Temple's bound with a proved gap for an open chain of 15 sites in the Hubbard model

The 15 sites have one orbital each, and the 14 bonds are 1–2–…–15. The Hamiltonian is H = −t Σ hᵢⱼ + Σ εᵢnᵢ + U Σ nᵢ↑nᵢ↓, where hᵢⱼ = Σσ (c†ᵢσ cⱼσ + h.c.) hops along a bond. Here t = 1 and U = 2, so energies are in units of t. The site energy εᵢ is −2 on site 8, and 0 elsewhere.

With four electrons and total spin 0, this finite lattice model has 4,200 multiplets, with energies E₀ ≤ E₁ ≤ …. We bound E₀ from both sides, using only products of the Hamiltonian with vectors.

Bounds are rounded outwards: lower ones (including Temple's ρ) down, and upper ones (the mean energies) up. Differences and percentages come from the printed numbers.

Temple's inequality says that a state with mean energy m and variance σ² gives E₀ ≥ m − σ²/(ρ − m), provided that m < ρ ≤ E₁. It follows from ⟨(H − E₀)(H − ρ)⟩ ≥ 0. A Ritz value for E₁ is an upper bound, so it can't serve as ρ. But the repulsion is positive, so no level Eⱼ falls as U grows, and at U = 0 all are known. The one-electron levels are −2.8284, −1.8478, −1.8066, −1.4142, −1.2945, −0.7654, −0.5859, 0, 0.1954, 0.7654, 0.9294, 1.4142, 1.5128, 1.8478 and 1.8779. Listing their occupations from the lowest up, the free singlets begin:

level | occupations | energy
E₀ | 22 | −9.3524
E₁ | 211 | −9.3112
E₂ | 202 | −9.2700
E₃ | 2101 | −8.9188
E₄ | 2011 | −8.8776
E₅ | 21001 | −8.7991
E₆ | 20101 | −8.7579
E₇ | 2002 | −8.4852
E₈ | 20011 | −8.3655
E₉ | 121 | −8.3306
E₁₀ | 112 | −8.2894
E₁₁ | 210001 | −8.2700
E₁₂ | 20002 | −8.2458
E₁₃ | 201001 | −8.2288
E₁₄ | 2100001 | −8.0905

The free E₁ gives ρ = −9.312, but at U = 2 the best trial state has m = −8.5434577, which is above it. So start from E₁₄ ≥ −8.091 and raise U in steps, with the start and the steps planned from the numerical low spectrum up to the final U. Eⱼ ≥ x means that at most j levels lie below x, so finding i of them in a window under x leaves at most j − i below the window, there and at all larger U. Residuals verify each value to 10⁻⁴ (0.08 s in all, without the planning).

U | known | eigenvalues found below that | conclusion
0.2 | E₁₄ ≥ −8.091 | −8.0961, −8.1065, −8.1381, −8.2179, −8.2456 | E₉ ≥ −8.246
0.35 | E₉ ≥ −8.246 | −8.2564, −8.2673 | E₇ ≥ −8.268
0.7 | E₇ ≥ −8.268 | −8.2893, −8.3214 | E₅ ≥ −8.322
1.05 | E₅ ≥ −8.322 | −8.3302, −8.3565 | E₃ ≥ −8.357
1.75 | E₃ ≥ −8.357 | −8.3664, −8.39593 | E₁ ≥ −8.397

So ρ = −8.397 is valid at U = 2, whereas such a chain from E₁₀ or E₁₁ is estimated to end near −8.50. The trial states are Lanczos vectors grown from the free ground singlet, which has Σ⟨nᵢ↑nᵢ↓⟩ = 2×0.0003 + 2×0.0039 + 2×0.0114 + 2×0.0158 + 2×0.0122 + 2×0.0069 + 2×0.0195 + 0.5000 = 0.6400, and so m ≈ −9.3524 + 2×0.6400. The tridiagonal matrix begins with −8.07, −3.61, −2.35, −0.23, 0.57 on its diagonal and 1.15, 2.58, 3.45, 5.05 beside it. Lehmann's bound is Temple's for the vector of the same Krylov space that makes it highest. Widths are shares of the 0.471 that m gains in all.

Lanczos steps | m ≥ E₀ | σ² | ρ − m | Temple | width | Lehmann | width
0 | −8.072 | 1.32 | −0.325 | no bound | – | no bound | –
1 | −8.350 | 0.371 | −0.047 | no bound | – | no bound | –
2 | −8.4274 | 0.184 | 0.0304 | −14.5 | 1289% | −13.3 | 1035%
3 | −8.4588 | 0.1344 | 0.0618 | −10.64 | 463% | −9.66 | 255%
4 | −8.486 | 0.0900 | 0.089 | −9.50 | 215% | −8.96 | 101%
6 | −8.514 | 0.0474 | 0.117 | −8.92 | 86% | −8.65 | 29%
8 | −8.528 | 0.0237 | 0.131 | −8.71 | 39% | −8.581 | 11%
10 | −8.5371 | 0.0121 | 0.1401 | −8.624 | 18% | −8.560 | 4.9%
12 | −8.54078 | 0.005064 | 0.14378 | −8.577 | 7.7% | −8.5503 | 2.0%
15 | −8.5428 | 0.00142 | 0.1458 | −8.5526 | 2.1% | −8.5455 | 0.57%
20 | −8.54343 | 0.000071 | 0.14643 | −8.54392 | 0.10% | −8.54365 | 0.047%
25 | −8.5434577 | 0.0000011 | 0.1464577 | −8.543466 | 0.0018% | −8.543462 | 0.00091%

Taking E₀ ≈ −8.5434577, after 10 steps the upper bound is off by 0.0064 and Temple's by 0.081. The inequality allows the admixed states to sit at ρ, 0.146 above E₀, while their typical excitation energy σ²/(m − E₀) is 0.0121/0.0064 ≈ 1.9. The numerical E₁ ≈ −8.322 in place of ρ would narrow Temple's last bracket by a factor of 1.51. Temple's last bound is −8.543466, and Lehmann's best gives −8.543462 ≤ E₀ ≤ −8.5434577. This singlet is nondegenerate, with the next at least 0.1464577 higher.